XY chain of six spins with a staggered mode

With Pauli matrices X, Y, Z, and no cut-off on the quanta, whose energy is the unit,
H = h + a†a + gV(a + a†), g = 0.3,
h = X₁ + X₂ + X₃ + X₄ + X₅ + X₆ − 0.5(X₁X₂ + Y₁Y₂ + X₂X₃ + Y₂Y₃ + X₃X₄ + Y₃Y₄ + X₄X₅ + Y₄Y₅ + X₅X₆ + Y₅Y₆),
V = Z₁ − Z₂ + Z₃ − Z₄ + Z₅ − Z₆.
Enclose the lowest energy E.

Bounds are rounded outwards (lower ones down, upper ones up). Gaps come from the printed numbers.

h has the lowest level −8.725. With |A|² = A†A, dropping |a + gV|² leaves h − 0.09V² ≥ −9.528, where
V² = 6 − 2(Z₁Z₂ − Z₁Z₃ + Z₁Z₄ − Z₁Z₅ + Z₁Z₆ + Z₂Z₃ − Z₂Z₄ + Z₂Z₅ − Z₂Z₆ + Z₃Z₄ − Z₃Z₅ + Z₃Z₆ + Z₄Z₅ − Z₄Z₆ + Z₅Z₆).
The bound ignores the commutators
C = [h, V] = −2i(Y₁ − Y₂ + Y₃ − Y₄ + Y₅ − Y₆) − 2i(X₁Y₂ − Y₁X₂ − X₂Y₃ + Y₂X₃ + X₃Y₄ − Y₃X₄ − X₄Y₅ + Y₄X₅ + X₅Y₆ − Y₅X₆),
D = [V, C] = −4(X₁ + X₂ + X₃ + X₄ + X₅ + X₆) + 8(X₁X₂ + Y₁Y₂ + X₂X₃ + Y₂Y₃ + X₃X₄ + Y₃Y₄ + X₄X₅ + Y₄Y₅ + X₅X₆ + Y₅Y₆),
C†C = 64 − 8(X₁ + X₆) − 16(X₂ + X₃ + X₄ + X₅) − 8(Y₁Y₂ + Z₁Z₂ − X₁X₃ + Y₁Y₄ − Y₁Y₅ + Y₁Y₆ + Y₂Y₃ + Z₂Z₃ − X₂X₄ + Y₂Y₅ − Y₂Y₆ + Y₃Y₄ + Z₃Z₄ − X₃X₅ + Y₃Y₆ + Y₄Y₅ + Z₄Z₅ − X₄X₆ + Y₅Y₆ + Z₅Z₆) + 16(Y₁Y₃ + Y₂Y₄ + Y₃Y₅ + Y₄Y₆) + 8(X₁Y₂Y₃ + Y₁Y₂X₃ − X₁Y₂Y₄ + Y₁X₂Y₄ + X₁Y₂Y₅ − Y₁X₂Y₅ − X₁Y₂Y₆ + Y₁X₂Y₆ + Y₁X₃Y₄ − Y₁Y₃X₄ − Y₁X₄Y₅ + Y₁Y₄X₅ + Y₁X₅Y₆ − Y₁Y₅X₆ + X₂Y₃Y₄ + Y₂Y₃X₄ − X₂Y₃Y₅ + Y₂X₃Y₅ + X₂Y₃Y₆ − Y₂X₃Y₆ + Y₂X₄Y₅ − Y₂Y₄X₅ − Y₂X₅Y₆ + Y₂Y₅X₆ + X₃Y₄Y₅ + Y₃Y₄X₅ − X₃Y₄Y₆ + Y₃X₄Y₆ + Y₃X₅Y₆ − Y₃Y₅X₆ + X₄Y₅Y₆ + Y₄Y₅X₆) − 16(Y₁X₂Y₃ + Y₂X₃Y₄ + Y₃X₄Y₅ + Y₄X₅Y₆) + 8(X₁Y₂X₃Y₄ − X₁Y₂Y₃X₄ − Y₁X₂X₃Y₄ + Y₁X₂Y₃X₄ − X₁Y₂X₄Y₅ + X₁Y₂Y₄X₅ + Y₁X₂X₄Y₅ − Y₁X₂Y₄X₅ + X₁Y₂X₅Y₆ − X₁Y₂Y₅X₆ − Y₁X₂X₅Y₆ + Y₁X₂Y₅X₆ + X₂Y₃X₄Y₅ − X₂Y₃Y₄X₅ − Y₂X₃X₄Y₅ + Y₂X₃Y₄X₅ − X₂Y₃X₅Y₆ + X₂Y₃Y₅X₆ + Y₂X₃X₅Y₆ − Y₂X₃Y₅X₆ + X₃Y₄X₅Y₆ − X₃Y₄Y₅X₆ − Y₃X₄X₅Y₆ + Y₃X₄Y₅X₆).

Eigenstates have ⟨[H, Va]⟩ = ⟨(C − V)a − gV²⟩ = 0. Adding cg times this and its adjoint turns the square into |a + g(1 − c)V − gcC|², and leaves h − g²[(1 + c²)V² − c(1 − c)D + c²C†C]. Its lowest level, a lower bound on E for any c, is at least −9.261 at c = 0.05, −9.086 at 0.1, −9.010 at 0.15, −9.042 at 0.2 and −9.206 at 0.25 (near the best of eleven values tried, 30 ms in all). For c = 0.15 the operator is
h − 0.092025V² + 0.011475D − 0.002025C†C.

The adiabatic bound works with the coordinate q = (a + a†)/2 instead. The zero-point energy of an oscillator of frequency κ gives a†a ≥ (1 − κ²)q² − (1 − κ)/2, and what is left can be minimized at each q. The lowest level of h + 0.6qV is concave in q, so it lies above its chords, and its slope is at most 3.6 in size. At q = 0, ±0.4, …, ±2.4 it is at least −8.726, −8.827, −9.125, −9.61, −10.262, −11.059, −11.977. With κ = 0.6 the worst piece is −8.726 − 0.2525q + 0.64q² − 0.2, at q ≈ 0.197, so E ≥ −8.951. A finer and wider grid gives −8.926 at κ = 0.6, and a coherent state at q = 0 gives E ≤ −8.725.

Ritz gives −8.853 with 1 quantum, −8.8769 with 2, −8.88457 with 4 and −8.8849575 with 8. From below, E ≥ x if every 64×64 pivot Fₙ = h + n − x − (n + 1)g²VFₙ₊₁⁻¹V is positive, where a completed square shows Fₙ ≥ n/2 for large n. With that and Ritz at 25 quanta, E is in [−8.8849580, −8.8849579] (0.1 s). Relative to the shift from h's level (≈ 0.160) the gaps are 402% (square), 78% (commutator) and 26% (adiabatic).

uncertified means | h | V² | D | C†C
lowest level at c = 0 | −8.59 | 10.44 | 69.74 | 124.84
at c = 0.15 | −8.65 | 9.62 | 69.80 | 134.98
Ritz state, with ⟨a†a⟩ ≈ 0.079 | −8.55 | 8.75 | 68.10 | 159.62

As g varies, with the lower bounds on the left:
g | square | commutator (c) | adiabatic (κ) | E | coherent state
0.075 | −8.769 | −8.740 (0.15) | −8.736 (0.98) | [−8.734, −8.733] | −8.725
0.15 | −8.904 | −8.787 (0.15) | −8.774 (0.92) | [−8.759, −8.758] | −8.725
0.225 | −9.146 | −8.871 (0.15) | −8.826 (0.8) | [−8.806, −8.805] | −8.725
0.3 | −9.528 | −9.010 (0.15) | −8.926 (0.6) | [−8.885, −8.884] | −8.725
0.45 | −11.049 | −9.927 (0.15) | −10.028 (0.05) | [−9.676, −9.675] | −9.540
0.6 | −14.776 | −14.310 (0.05) | −14.591 (0) | [−14.119, −14.118] | −14.084